Sum-rule bounds on the polarizability of FOCl

FOCl lies in the yz plane, with z pointing from O to Cl and F on the +y side. It has F–O = 1.42 Å, O–Cl = 1.71 Å and ∠FOCl = 107°. Ĥ is the Coulomb Hamiltonian of 8 electrons (26 more are frozen) in 8 orbitals: 3a″² 12a′² 13a′² 4a″² of Hartree–Fock (RHF) in aug-cc-pVDZ, and the 4 virtual combinations spanning their coupled response to an electric field along z. Its rounded integrals define a finite-basis problem, not the continuum one. Energies are in Eh, with totals counted from E(RHF) = −633.607 Eh. The Fock levels are 3a″ −0.615 (40% on O), 12a′ −0.602 (41% on O), 13a′ −0.513 (92% on Cl), 4a″ −0.484 (74% on Cl), v₁ 0.090 (60% on Cl), v₂ 0.222, v₃ 0.411 and v₄ 0.889. Percentages are uncertified weights of orbitals on atoms and, below, of vectors in excitations i → a of the RHF determinant (only the largest are listed).

ψ is the lowest of 900 ¹A′ states (in Cs). An excited state n, at ω above it, has strength s = |⟨n|Z|ψ⟩|², where Z sums the electrons' coordinates. Bound α_zz = 2Σs/ω in atomic units, from the sums m_k = Σsωᵏ, which are expectation values in ψ, and a sharp floor under ω. Bounds are rounded outwards. Widths are taken from the printed bounds; other table entries, intermediate steps and diagnostics use unrounded values.

Z takes ψ into 899 excited ¹A′ states, as 46% 12a′ → v₁, 25% 13a′ → v₂ and 20% 4a″ → v₃. The lowest (97% 13a′ → v₁) has ω ≥ Δ = 0.265. Both ψ and Δ come from an untimed diagonalization, and are then verified. The sums are m₀ = 6.08528, m₁ = 3.41154, m₂ = 2.03470 and m₃ = 1.33131. Putting every ω at Δ gives Unsöld's α_zz ≤ 2m₀/Δ = 12.171/0.265 ≈ 46.0. The mean is a₁ = m₁/m₀ = 0.56062, so by convexity α_zz ≥ 12.171/0.56062 ≈ 21.7. With the variance b₁² = m₂/m₀ − a₁² ≈ 0.02007, the worst case is a 2×2 matrix with elements a₁, b₁ and a* that has one level at Δ. That needs a* = 0.265 + 0.02007/(0.56062 − 0.265) ≈ 0.3329, so α_zz ≤ 12.171/(0.56062 − 0.02007/0.3329) ≈ 24.4. From m₃ the true element is a₂ ≈ 1.000, and 12.171/(0.56062 − 0.02007/1.000) ≈ 22.51 is a lower bound again. In general the sums through m_2k fix k Lanczos steps, and α_zz = 2m₀/(a₁ − b₁²/(a₂ − b₂²/…)). As the derivatives of 1/ω alternate in sign, this is too low when cut off after a_k (Gauss), and too high when closed by the a* that puts a pole at Δ (Radau):
k | a_k | b_k | a* | α_zz ≥ | ≤ | width/middle
1 | 0.5606 | 0.1417 | 0.3329 | 21.7 | 24.4 | 12%
2 | 1.000 | 0.3996 | 0.5043 | 22.51 | 22.91 | 1.8%
3 | 1.383 | 0.7358 | 0.8810 | 22.62 | 22.74 | 0.53%
4 | 1.931 | 0.6430 | 0.6586 | 22.657 | 22.682 | 0.11%
5 | 2.421 | 0.9477 | 0.7745 | 22.6613 | 22.6664 | 0.023%

The 5 steps take 3 ms. At k = 2, Gauss puts the rounded strengths 5.600 at 0.519 and 0.485 at 1.042, and Radau 0.348 at 0.265, 5.542 at 0.555 and 0.195 at 1.245. The uncertified spectrum's main lines are 0.538 at 0.424 (62% 12a′ → v₁), 2.78 at 0.479 (60% 13a′ → v₂) and 2.43 at 0.630 (89% 4a″ → v₃). Radau's pole at Δ gives 11% of its bound, but the real level only 0.023% of α_zz. The upper side has 62% of the unrounded slack. The oscillator strengths sum to 2m₁ = 6.82, against 8 active electrons.

For comparison, coupled Hartree–Fock with all electrons and all of aug-cc-pVDZ gives α_zz = 32.1 (uncertified). At a frequency ν < 0.265, 2/ω becomes 1/(ω − ν) + 1/(ω + ν). At k = 5, the ν² coefficient of α_zz lies in [85.79, 86.39], and α_zz(ν) in:
ν | k = 1 | k = 2 | k = 5
0.08 | [22.1, 25.5] | [23.04, 23.60] | [23.2252, 23.2350]
0.16 | [23.6, 30.4] | [24.8, 26.3] | [25.116, 25.162]
0.24 | [26.5, 66.2] | [28.4, 39.5] | [29.16, 29.81]

Changing ∠FOCl from 107°, with new orbitals:
∠FOCl | Δ | m₀ | a₁ | b₁ | α_zz at k = 1 | at k = 5
90° | 0.254 | 5.755 | 0.5724 | 0.129 | [20.1, 22.3] | [20.8933, 20.8965]
120° | 0.252 | 6.397 | 0.5491 | 0.156 | [23.2, 26.9] | [24.5483, 24.5568]
140° | 0.201 | 6.816 | 0.5312 | 0.184 | [25.6, 32.5] | [27.780, 27.816]
160° | 0.126 | 6.906 | 0.5178 | 0.213 | [26.6, 41.9] | [30.29, 30.49]

So α_zz rises at each step from 90° to 160°.